The saturation field of the spin-3/2 XXZ asymmetric sawtooth chain with single-ion anisotropy

Each cell n ∈ ℤ has spins aₙ and bₙ of length 3/2 (ħ = 1), and

H = H₀ − h Sᶻ_total, with H₀ = Σₙ [aˣₙbˣₙ + aʸₙbʸₙ + 1.5 aᶻₙbᶻₙ + 0.5 (bˣₙaˣₙ₊₁ + bʸₙaʸₙ₊₁) + 0.75 bᶻₙaᶻₙ₊₁ − 0.25 (aˣₙaˣₙ₊₁ + aʸₙaʸₙ₊₁) − 0.375 aᶻₙaᶻₙ₊₁ − (aᶻₙ)² − (bᶻₙ)²].

Bracket h_sat, the least h at which the polarized state is a ground state.

Bounds and percentage ranges are rounded outwards (lower ends down, upper ends up), but values after ≈ are rounded to the nearest. Excesses come from the printed numbers.

The polarized state has ⟨H₀⟩ = 1.5 × 9/4 + 0.75 × 9/4 − 0.375 × 9/4 − 2 × 9/4 = −0.28125 per cell. A magnon (one spin lowered by a step) of momentum k costs an eigenvalue of h + T, where the Hermitian matrix T has

T_aa = −0.25 − 0.75 cos k, T_bb = −1.375, T_ab = 1.5 + 0.75 e^(−ik).

With u = cos k, det(h + T) = h² − 0.75uh − 1.625h − (39/32)u − 79/32. This is h² − 2.375h − 3.6875 at k = 0 and h² − 0.875h − 1.25 at k = π. Over all k, the largest root in h occurs at k = 0. Below it a magnon lowers the energy, so h_sat ≥ h₁ = (19 + 3√145)/16 ≈ 3.44530.

For each spin let ν = s − Sᶻ and β = S⁺/√(2s). Then, summing the quadratic form over sites, H = const + β†(h + T)β + V, with

V = Σₙ [1.5 ν(aₙ)ν(bₙ) + 0.75 ν(bₙ)ν(aₙ₊₁) − 0.375 ν(aₙ)ν(aₙ₊₁) + (h − 3.25) ν(aₙ)(ν(aₙ) − 1)/3 + (h − 4.375) ν(bₙ)(ν(bₙ) − 1)/3].

Magnons attract through ν(aₙ)ν(aₙ₊₁) and ν(bₙ)(ν(bₙ) − 1), so h₁ might not suffice.

N magnons that change H₀ by E prove h_sat ≥ −E/N. A site named twice is lowered twice. Each row below limits the span from the first magnon to the last, in sites ordered a₁, b₁, a₂, …, which cramps the larger N.

N | greatest span | states | momentum | mean span | h_sat ≥ | above h₁?
2 | 48 | 98 | 0 | 22.0 | 3.4396 | no
3 | 24 | 650 | 0 | 0.2 | 3.5216 | yes
4 | 12 | 908 | 0 | 6.5 | 3.4768 | yes
5 | 8 | 956 | 0 | 5.3 | 3.3817 | no
6 | 6 | 784 | 0 | 4.1 | 3.5144 | yes

The three magnons favour b₁b₁b₁ (89%), a₁b₁b₁ (4.0%) and b₁b₁a₂ (2.3%), with the rest spread over other configurations.

From above, H is the sum of the translates of

K = aˣ₁bˣ₁ + aʸ₁bʸ₁ + (3/2) aᶻ₁bᶻ₁ + (1/2) (bˣ₁aˣ₂ + bʸ₁aʸ₂) + (3/4) bᶻ₁aᶻ₂ − (1/4) (aˣ₁aˣ₂ + aʸ₁aʸ₂) − (3/8) aᶻ₁aᶻ₂ − (1/2) [(aᶻ₁)² + (aᶻ₂)²] − (bᶻ₁)² − h[(1/2) (aᶻ₁ + aᶻ₂) + bᶻ₁],

whose polarized state lies below all its states with 1, 2, 3 and 4 magnons beyond h ≈ 3.8444, 3.653, 3.761 and 3.234 respectively (no larger number needs more than the highest of these), so h_sat ≤ 3.845. Longer runs of sites, and added terms that cancel between translates, give these upper bounds:

best cluster tried of each length | equal shares | best terms added | excess over 3.5216 | time
a₁b₁a₂ | 3.845 | 3.560 | 1.1% | 0.1 s
a₁…b₂ | 4.697 | 3.546 | 0.69% | 0.3 s
b₁…b₃ | 5.246 | 3.535 | 0.38% | 2 s

So 3.5216 ≤ h_sat ≤ 3.535, which exceeds h₁ by 2.2 to 2.7%. The lower bound comes from the row with N = 3 and greatest span 24, and the upper from the row b₁…b₃, by separate certificates that are not printed.

With coupling g on (aᶻₙ)² + (bᶻₙ)², and 2, 3 and 4 magnons kept within spans of only 32, 16 and 10 sites, which can understate or hide their binding:

g | h₁ | reached at | from 2 to 4 magnons | best upper bound on b₁…b₃
−0.25 | (43 + 3√145)/16 ≈ 4.9453 | k = 0 | not needed | 4.9453
−0.5 | (35 + 3√145)/16 ≈ 4.4453 | k = 0 | not needed | 4.4453
−1.5 | (3 + 3√145)/16 ≈ 2.4453 | k = 0 | 3.4801 (N = 3) | 3.4820
−2 | (−13 + 3√145)/16 ≈ 1.4453 | k = 0 | 3.4595 (N = 3) | 3.4603